Free energy of the Blume–Capel model on a two-dimensional net with coordination 6

The infinite net has sites A, B, C and D in each cell (x,y). The bonds are A–A(0,1), A–B, A–B(0,−1), A–B(0,1), A–D(−1,0), B–C, B–C(0,−1), B–C(0,1), C–D, C–D(0,−1), C–D(0,1), D–D(0,1) and their translates, where a bare letter means cell 0. Each site has a spin σ = +1, 0 or −1. The Boltzmann weight has a factor (8/7)^(σᵢσⱼ) for each bond and 2^(σᵢ²) for each site. Z sums these weights on a box of N sites with free boundaries. Bound p = lim (ln Z)/N, which is −βf per site.

Bounds are rounded outwards (lower ones down, upper ones up). Gaps and percentages come from the printed numbers.

Give the states +, 0, − independent probabilities (2/5, 1/5, 2/5) on every site. By Gibbs–Bogoliubov, p is at least any state's entropy plus its mean log weight, here 1.0549 + (4/5) ln 2, so p ≥ 1.6094.

Order the sites by y, then x, then letter, and write the weight as a product of one factor W per site, which depends on that site and on a few earlier ones, its shield. Summing over the last site turns its W into a number R(shield), and so on backwards, so each site multiplies Z by between min R and max R. Moving a positive factor from some sites in one W to their translates in another leaves p unchanged, and can make R more even. Each site is numbered 0, and its shield 1, 2, … is the first k of its list.
A: D(−1,0), B(0,−1), A(0,−1), C(0,−1), D(0,−1), C(−1,0), B(−1,0)
B: A, C(0,−1), A(0,−1), D(0,−1), B(0,−1), D(−1,0), C(−1,0)
C: B, D(0,−1), B(0,−1), A, C(0,−1), A(1,−1), B(1,−1)
D: C, D(0,−1), C(0,−1), B, A(1,−1), B(1,−1), A
Shield states are listed up to reversing all spins.

With nothing moved, only the sites that interact with site 0 matter.
A: W = (8/7)^(σ₀σ₁ + σ₀σ₂ + σ₀σ₃) · 2^(σ₀²), so R(+++) = 2.985 + 1 + 1.340 = 5.325, R(++0) = R(+0+) = R(0++) = 2.612 + 1 + 1.531 = 5.143, R(+0−) = R(+−0) = R(0+−) = R(000) = 2×2.000 + 1 = 5.000, and otherwise R = 5.036.
B: W = (8/7)^(σ₀σ₁ + σ₀σ₂ + σ₀σ₃) · 2^(σ₀²), so R(+++) = 2.985 + 1 + 1.340 = 5.325, R(++0) = R(+0+) = R(0++) = 2.612 + 1 + 1.531 = 5.143, R(+0−) = R(+−0) = R(0+−) = R(000) = 2×2.000 + 1 = 5.000, and otherwise R = 5.036.
C: W = (8/7)^(σ₀σ₁ + σ₀σ₂ + σ₀σ₃) · 2^(σ₀²), so R(+++) = 2.985 + 1 + 1.340 = 5.325, R(++0) = R(+0+) = R(0++) = 2.612 + 1 + 1.531 = 5.143, R(+0−) = R(+−0) = R(0+−) = R(000) = 2×2.000 + 1 = 5.000, and otherwise R = 5.036.
D: W = (8/7)^(σ₀σ₁ + σ₀σ₂ + σ₀σ₃) · 2^(σ₀²), so R(+++) = 2.985 + 1 + 1.340 = 5.325, R(++0) = R(+0+) = R(0++) = 2.612 + 1 + 1.531 = 5.143, R(+0−) = R(+−0) = R(0+−) = R(000) = 2×2.000 + 1 = 5.000, and otherwise R = 5.036.
Hence, rounding outwards, 5.000 × 5.000 × 5.000 × 5.000 ≤ e^(4p) ≤ 5.326 × 5.326 × 5.326 × 5.326, and 1.609 ≤ p ≤ 1.673.

At k = 3, move factors from 2 of D to 0 of D; 1,2 of D to 0,2 of C and 2,3 of D to 0,1 of D.
A: W = (8/7)^(σ₀σ₁ + σ₀σ₂ + σ₀σ₃) · 2^(σ₀²), so R(+++) = 2.985 + 1 + 1.340 = 5.325, R(++0) = R(+0+) = R(0++) = 2.612 + 1 + 1.531 = 5.143, R(+0−) = R(+−0) = R(0+−) = R(000) = 2×2.000 + 1 = 5.000, and otherwise R = 5.036.
B: W = (8/7)^(σ₀σ₁ + σ₀σ₂ + σ₀σ₃) · 2^(σ₀²), so R(+++) = 2.985 + 1 + 1.340 = 5.325, R(++0) = R(+0+) = R(0++) = 2.612 + 1 + 1.531 = 5.143, R(+0−) = R(+−0) = R(0+−) = R(000) = 2×2.000 + 1 = 5.000, and otherwise R = 5.036.
C: W = (8/7)^(σ₀σ₁ + σ₀σ₂ + σ₀σ₃) · 2^(σ₀²) · (46/45)^(σ₀σ₂), so R(+++) = 3.05177 + 1 + 1.31072 ≈ 5.362, R(++0) = R(0++) = 5.168, R(++−) = R(+−−) = R(0+0) = 5.048, R(+0+) = 5.143, R(+00) = R(00+) = 5.036, R(+0−) = R(000) = 2×2.000 + 1 = 5.000, R(+−+) = 5.025, R(+−0) = R(0+−) = 5.001.
D: W = (8/7)^(σ₀σ₁ + σ₀σ₂ + σ₀σ₃) · 2^(σ₀²) · (81/80)^(σ₀² − σ₂²) · (45/46)^(σ₁σ₂) · (50/49)^(σ₀σ₁ − σ₂σ₃), so R(+++) = 5.126, R(++0) = 5.042, R(++−) = 5.026, R(+0+) = 5.218, R(+00) = 5.098, R(+0−) = 5.051, R(+−+) = 2.433 + 1.030 + 1.789 = 5.252, R(+−0) = 5.099, R(+−−) = 1.789 + 0.989 + 2.244 = 5.022, R(0++) = 5.029, R(0+0) = 5.023, R(0+−) = 5.089, R(00+) = 5.086, R(000) = 5.050.
Hence, rounding outwards, 5.000 × 5.000 × 5.000 × 5.022 ≤ e^(4p) ≤ 5.326 × 5.326 × 5.363 × 5.252, and 1.610 ≤ p ≤ 1.671.

At k = 4, move factors from 1,2 of B to 0,4 of A; 1,3 of B to 0,3 of A; 2,3 of B to 0,4 of C; 1,2 of C to 0,4 of B; 2,3 of C to 0,4 of D; 1,2 of D to 0,2 of C and 2,3 of D to 0,1 of D.
A: W = (8/7)^(σ₀σ₁ + σ₀σ₂ + σ₀σ₃) · 2^(σ₀²) · (61/60)^(σ₀σ₃ + σ₀σ₄). The 41 sums run from R(+0−+) = 2×2.000 + 1 = 5.000 to R(++++) = 3.086 + 1 + 1.296 = 5.382.
B: W = (8/7)^(σ₀σ₁ + σ₀σ₂ + σ₀σ₃) · 2^(σ₀²) · (60/61)^(σ₁σ₂ + σ₁σ₃ + σ₂σ₃) · (46/45)^(σ₀σ₄). The 41 sums run from R(0000) = 2×2.000 + 1 = 5.000 to R(++−+) = 2.3754 + 1.0167 + 1.7405 ≈ 5.133.
C: W = (8/7)^(σ₀σ₁ + σ₀σ₂ + σ₀σ₃) · 2^(σ₀²) · (61/60)^(σ₀σ₄) · (45/46)^(σ₁σ₂) · (68/69)^(σ₂σ₃) · (50/49)^(σ₀σ₂). The 41 sums run from R(+0−0) = 2×2.000 + 1 = 5.000 to R(+−++) = 2.362 + 1.037 + 1.822 = 5.221.
D: W = (8/7)^(σ₀σ₁ + σ₀σ₂ + σ₀σ₃) · 2^(σ₀²) · (69/68)^(σ₀σ₄) · (49/50)^(σ₁σ₂) · (76/75)^(σ₀σ₁ − σ₂σ₃). The 41 sums run from R(0000) = 2×2.000 + 1 = 5.000 to R(+−++) = 2.430 + 1.034 + 1.760 = 5.224.
Hence, rounding outwards, 5.000 × 5.000 × 5.000 × 5.000 ≤ e^(4p) ≤ 5.383 × 5.133 × 5.222 × 5.225, and 1.609 ≤ p ≤ 1.657.

Next, arbitrary moved factors are optimized for each side separately, the lower one by a local search. The upper bound is then the Markov entropy decomposition, which replaces the entropy per site by that of a site given its shield. Gaps are relative to Δ = p − 1.5607, the gain over uniformly random states, which is 0.0679 at the midpoint of the best bounds.
k | shield states | p ≥ | p ≤ | gap/Δ | time
3 | 56 | 1.613 | 1.649 | 53% | 0.3 s
4 | 164 | 1.617 | 1.639 | 32% | 0.5 s
5 | 488 | 1.6246 | 1.6324 | 11% | 0.9 s
6 | 1,460 | 1.6271 | 1.6300 | 4.3% | 4 s
7 | 4,376 | 1.6279 | 1.6292 | 1.9% | 66 s

The Bethe approximation, 1.6267, lies 1.8% of Δ below the best lower bound. At k = 5, the upper bound is 1.673 with nothing moved, 1.6608 with one-site factors, 1.6325 with pairs, still 1.6325 with triples and 1.6324 with four-site factors, as with all factors.

The local distribution that attains the k = 7 upper bound has, uncertified, ⟨σᵢσⱼ⟩ = 0.108 and ⟨σᵢ²⟩ = 0.808, against 0 and 0.800 in the product state. With the weight 2^(σᵢ²) changed to w^(σᵢ²), the bounds on p are these.
w | product state ≥ | k = 5 ≥ | k = 5 ≤
5/4 | 1.252 | 1.2647 | 1.2708
3/2 | 1.386 | 1.3995 | 1.4063
5/3 | 1.466 | 1.4803 | 1.4875
2 | 1.609 | 1.6246 | 1.6324
5/2 | 1.791 | 1.8082 | 1.8169
3 | 1.945 | 1.9634 | 1.9726
5 | 2.397 | 2.417 | 2.429